An electron and a repulsive charge in a disc with a magnetic field: local-energy bounds

In effective atomic units, H = ½(−i∇ + A)² + 1/r acts in the 2D continuum region r < 5, with ψ = 0 at r = 5. The vector potential A_φ = 0.05r describes a uniform field B = 0.1. States go as e^(imφ). Bound E, the lowest level with m = −3, from both sides. Levels are counted within that sector.

Bounds, including intermediate ones, are rounded outwards (lower ones down, upper ones up). Gaps and shortfalls come from the printed numbers.

Here ½(m/r + A_φ)² = 4.5/r² − 0.15 + 0.00125r². Since 1/r − 0.15 + 0.00125r² ≥ 0.08125, and the lowest level without it is at least 0.8141, E ≥ 0.8953.

Put r = 5x and write the radial function as r³ f(x). On 0 < x < 1,
  Hf = [−16x f″ − 112f′ + (160 − 120x + 25x³)f]/(800x).
The boundary condition is f(1) = 0. If f > 0 inside, E lies between the extremes of the local energy e = Hf/f (Barta). For e to stay finite, f needs f′(0) = (10/7)f(0) (the cusp) and f″(1) = −7f′(1).

For f = a₀ + a₁x + a₂x² + a₃x³ that means 10a₀ − 7a₁ = 0, a₀ + a₁ + a₂ + a₃ = 0 and 7a₁ + 16a₂ + 27a₃ = 0, so f = 77 + 110x − 389x² + 202x³ = (1 − x)(77 + 187x − 202x²). Then e = (107944 − 54760x + 26165x² + 4675x³ − 5050x⁴)/(61600 + 149600x − 161600x²), which is least near x = 0.55 and greatest at x = 0, so 0.905 ≤ E ≤ 1.753.

Degree 5 allows:
  f = (1 − x)(7 + 17x + 2x² − 38x³ + 18x⁴) = 7 + 10x − 15x² − 40x³ + 56x⁴ − 18x⁵,
  f′ = 10 − 30x − 120x² + 224x³ − 90x⁴,
  f″ = −30 − 240x + 672x² − 360x³,
  800x·Hf = 4600x + 13680x² − 40265x³ + 29850x⁴ − 9975x⁵ + 1160x⁶ + 1400x⁷ − 450x⁸,
  e = (920 + 3656x − 4397x² + 1573x³ − 422x⁴ − 190x⁵ + 90x⁶)/(1120 + 2720x + 320x² − 6080x³ + 2880x⁴).
Expand both polynomials in x^j(1 − x)^(6 − j):
j | numerator | denominator | ratio
0 | 920 | 1120 | 0.821
1 | 9176 | 9440 | 0.972
2 | 27683 | 30720 | 0.901
3 | 38945 | 44800 | 0.869
4 | 28275 | 30560 | 0.925
5 | 9897 | 9120 | 1.085
6 | 1230 | 960 | 1.281
The denominators are positive, so f has no other zero and e is a weighted mean of the ratios. Rows 0 and 6, rounded outwards, prove 0.821 ≤ E ≤ 1.282.

Degree 9 does better:
  f = (1 − x)(77 + 187x − 18x² − 327x³ − 106x⁴ + 234x⁵ + 214x⁶ − 290x⁷ + 81x⁸) = 77 + 110x − 205x² − 309x³ + 221x⁴ + 340x⁵ − 20x⁶ − 504x⁷ + 371x⁸ − 81x⁹,
  f′ = 110 − 410x − 927x² + 884x³ + 1700x⁴ − 120x⁵ − 3528x⁶ + 2968x⁷ − 729x⁸,
  f″ = −410 − 1854x + 2652x² + 6800x³ − 600x⁴ − 21168x⁵ + 20776x⁶ − 5832x⁷,
  800x·Hf = 60840x + 87488x² − 164355x³ − 224010x⁴ + 45795x⁵ + 682099x⁶ − 737547x⁷ + 303300x⁸ − 57980x⁹ − 2880x¹⁰ + 9275x¹¹ − 2025x¹²,
  e = (60840 + 148328x − 16027x² − 240037x³ − 194242x⁴ + 487857x⁵ − 249690x⁶ + 53610x⁷ − 4370x⁸ − 7250x⁹ + 2025x¹⁰)/(61600 + 149600x − 14400x² − 261600x³ − 84800x⁴ + 187200x⁵ + 171200x⁶ − 232000x⁷ + 64800x⁸).
Expand both polynomials in x^j(1 − x)^(10 − j):
j | numerator | denominator | ratio
0 | 60840 | 61600 | 0.98766
1 | 756728 | 765600 | 0.98841
2 | 4056725 | 4104000 | 0.98848
3 | 12272355 | 12400800 | 0.98964
4 | 22912695 | 23183200 | 0.98833
5 | 27405124 | 27751200 | 0.98753
6 | 21218508 | 21456800 | 0.98889
7 | 10510125 | 10624800 | 0.98921
8 | 3211335 | 3256800 | 0.98604
9 | 554790 | 561600 | 0.98787
10 | 41044 | 41600 | 0.98663
Rows 8 and 3, rounded outwards, prove 0.98603 ≤ E ≤ 0.98965. Subdivision sharpens that to 0.98663 ≤ E ≤ 0.98868, with e least at x = 1.

The next level in the sector is Δ ≈ 1.16 higher. Polynomials fitted to flatten e about a numerical solution's energy, checked exactly, give:
degree | lower | upper | gap/Δ | seconds
5 | 0.961 | 1.018 | 0.049 | 0.008
7 | 0.9859 | 0.9901 | 0.0036 | 0.01
9 | 0.98795 | 0.98811 | 1.4e-4 | 0.01
11 | 0.9880277 | 0.9880318 | 3.5e-6 | 0.02
14 | 0.988029707 | 0.988029731 | 2.1e-8 | 0.04

At E ≈ 0.9880 the eigenfunction's series begins 1 + 1.43x − 2.66x² − 4.00x³ + 2.83x⁴ + 4.69x⁵, and f/77 begins 1 + 1.43x − 2.66x² − 4.01x³ + 2.87x⁴ + 4.42x⁵. The printed f of degree 9 has ⟨r⟩ ≈ 3.416, against 3.416 for the eigenfunction (both uncertified). Its bounds are 0.0018 Δ apart, while its mean energy is only 8.2e-8 Δ above E (from unrounded values). The comparison bound falls short of the best upper bound by 0.080 Δ (potential's minimum).

Local-energy bounds on the lowest level at five values of m:
m | lower | upper
1 | 0.7357 | 0.7358
0 | 0.6048 | 0.6049
−1 | 0.6357 | 0.6358
−2 | 0.7755 | 0.7756
−3 | 0.9880 | 0.9881
So E lies above the lowest levels of m = 1, 0, −1 and −2.